A Delsarte–Yudin test of the axes through the vectors with 3 nonzero entries ±1 in 8 dimensions as a ground state of 1/r⁶ on ℝP⁷

N = 224 undirected axes in ℝ⁸ act as classical particles. Two at an angle θ have the distance r = sin θ. The energy E sums 1/r⁶ over all 24976 pairs, and E₀ is its minimum. The candidate is the axes through the vectors in ℝ⁸ with 3 entries ±1 and any others 0, normalized.

Bounds are rounded outwards (lower ones down, upper ones up). Unlike other decimals, differences from a bound (also as percentages) use its printed value.

A vector that shares j nonzero positions with a given one, i of them with the opposite sign, can be chosen in C(3, j) C(j, i) C(5, 3 − j) 2^(3 − j) ways, and the inner product is (j − 2i)/3. Opposite points share an axis, so the counts at ± each inner product are added and halved.

With t = cos²θ, a pair has f(t) = 1/(1 − t)³. The zonal polynomials of ℝP⁷ are P₁ = (8t − 1)/7, P₂ = (40t² − 20t + 1)/21, P₃ = (896t³ − 840t² + 180t − 5)/231, P₄ = (3840t⁴ − 5376t³ + 2240t² − 280t + 5)/429, … Decimals are calculated from unrounded values, and then rounded.
t | partners n | f | P₁ | P₂ | P₃ | P₄
0 | 70 | 1 | −1/7 | 1/21 | −5/231 | 5/429
1/9 | 123 | 729/512 | −1/63 | −59/1701 | 4271/168399 | −1043/85293
4/9 | 30 | 729/125 | 23/63 | 1/1701 | −8941/168399 | 1943/938223
So E/N = ½ Σ n f = 5377163/25600. The candidate's structure factors S_k = 1 + Σ n P_k are S₁ = 0, S₂ = 16/189, S₃ = 2704/2673, S₄ = 12992/34749, so it's a 1-design. Any configuration's S_k are sums of squares, and for h = Σ c_k P_k,
2E/N = 224c₀ − h(1) + Σ n (f − h) + Σ_(k≥1) c_k S_k.
A bound needs h ≤ f and c₁, c₂, … ≥ 0.

Interpolating f at its own 0, 1/9, 1/9, 4/9, 4/9 gives Newton coefficients 1, 1953/512, 36531/4096, 36.762, 116.73, and h = 2.1145 + 14.646 P₁ + 31.68 P₂ + 31.547 P₃ + 13.041 P₄. It proves E₀/N ≥ 190.3, and misses the candidate by (c₂S₂ + c₃S₃ + c₄S₄)/2 ≈ 19.7.

In an ideal 3-design, the 223 partners would have Σt = 27, Σt² = 37/5, Σt³ = 5/2. Gauss quadrature puts them at the roots of 940t² − 365t + 13, that is at 0.0397, 0.3486, with weights 164.24, 58.76. Let h touch f nearby. The divided differences of f at 1/15, 1/15, 5/14, 5/14 are
order 0: 3375/2744, 3375/2744, 2744/729, 2744/729
order 1: 151875/38416, 415505/47628, 38416/2187
order 2: 16.423, 310655/10206
order 3: 2298025/47628
Newton's products expand as
t − 1/15 = 7/120 + (7/8) P₁
(t − 1/15)² = 91/3600 + (77/240) P₁ + (21/40) P₂
(t − 1/15)²(t − 5/14) = 31/14400 + (941/14400) P₁ + (751/3200) P₂ + (33/128) P₃
So h = 1.9796 + 11.881 P₁ + 19.946 P₂ + 12.439 P₃. The slack f − h = (25/47628)(t − 1/15)²(t − 5/14)²(125017 − 211646t + 91921t²)/(1 − t)³ is nonnegative on [0, 1). Hence E₀/N ≥ (224c₀ − h(1))/2 ≈ (224 × 1.9796 − 46.246)/2, and
198.5 ≤ E₀/N ≤ 210.1.

These bounds differ by 11.6, which is 7.9% of the 147 saved over random positions. Of the slack, 11.4% comes from t = 0, 4.9% from t = 1/9, 21.4% from t = 4/9, 7.4% from S₂ and 54.9% from S₃. The candidate is not a ground state: numerical descent reaches a verified E/N ≤ 201.4, which is below the candidate's E/N by 8.65, or 75% of the gap. So 198.5 ≤ E₀/N ≤ 201.4.

Lower degrees give 164 (degree 1, contacts at 0.121) and 191 (degree 2, contacts at 0, 0.274).